Quantum Max Cut on a graph with 5 vertices and 5 edges

On 5 qubits, hᵢⱼ = (1 − SWAPᵢⱼ)/2 projects on a singlet. Bound the top eigenvalue λ of Σ hᵢⱼ over the 5 edges 1–2, 2–3, 2–4, 3–4, 4–5.

Bounds are rounded outwards (lower ones down, upper ones up). Percentages come from the printed bounds, and the share of λ that the matching achieves is rounded down.

Any state's score bounds λ from below. A maximum cut, {1,3,5} | {2,4}, misses 2–4, and scores 4/2 as a product state. Singlets on the matching 2–3, 4–5 leave 1/4 on the other edges, and score 2 + 3/4 = 2.75.

From above, a star of d edges has Σh ≤ (d+1)/2, so the positive parts of 2⟨h⟩ − 1 form a fractional matching. Its dual, yᵢ + yⱼ ≥ 1 with y = 1 on {2,4} (0 elsewhere), gives λ ≤ (5 + 2)/2 = 3.5.

Squares of Hermitian operators are nonnegative, and expand by h² = h and {hᵢⱼ, hᵢₖ} = (hᵢⱼ + hᵢₖ − hⱼₖ)/2. Images are under (1 5)(2 4).
  (4 − 3h₁₂ − 2h₂₃ − h₂₄)² = 16 − 10.5h₁₂ − 8h₂₃ − 4.5h₂₄ − 3h₁₃ − 1.5h₁₄ − h₃₄, weight 4, 2 images
  (3 − 2(h₂₃ + h₂₄ + h₃₄))² = 9 − 6(h₂₃ + h₂₄ + h₃₄), weight 1
The weighted sum is ≥ 0, with constant 2×4×16 + 9 = 137. Dropping non-edges, each coefficient of −h should reach 42:
  1–2, 4–5: 4×10.5 = 42
  2–3, 3–4: 4×8 + 4×1 + 6 = 42
  2–4: 2×4×4.5 + 6 = 42
So λ ≤ 137/42 < 3.2620.

Diagonalization certifies 3.11803 ≤ λ ≤ 3.11804. Measured from the lower end, the stars are 12% off and these squares 4.6%. At level k of a hierarchy, a semidefinite program finds the best sum of squares of degree-k polynomials in Paulis or swaps:
  Pauli level 1 (6 moments): λ ≤ 3.8751, 24% off
  swap level 1 (15 moments): λ ≤ 3.1319, 0.44% off
  Pauli level 2 (15 moments): λ ≤ 3.11804, <0.001% off
  swap level 2 (15 moments): λ ≤ 3.11804, <0.001% off

Uncertified ⟨h⟩ at swap level 1 (in brackets, the top eigenstate), for one edge of each symmetry class: 0.88 (0.89) on 1–2, 0.52 (0.52) on 2–3, 0.33 (0.30) on 2–4.

Total spin 5/2 scores 0. For each lower total spin S, the top eigenvalue, and its bound from swap level 1 with ⟨hS²⟩ = S(S+1)⟨h⟩ imposed:
  S = 3/2, irrep [4,1], dimension 5 − 1 = 4: x/2 ≈ 2.151, where x² − 5x + 3 = 0; bound 2.152
  S = 1/2, irrep [3,2], dimension 10 − 5 = 5: x/2 ≈ 3.118, where x² − 8x + 11 = 0; bound 3.119
Only S = 1/2 has a bound reaching λ.

By the printed squares alone, the matching achieves 2.75/3.2620 ≥ 84.3% of λ.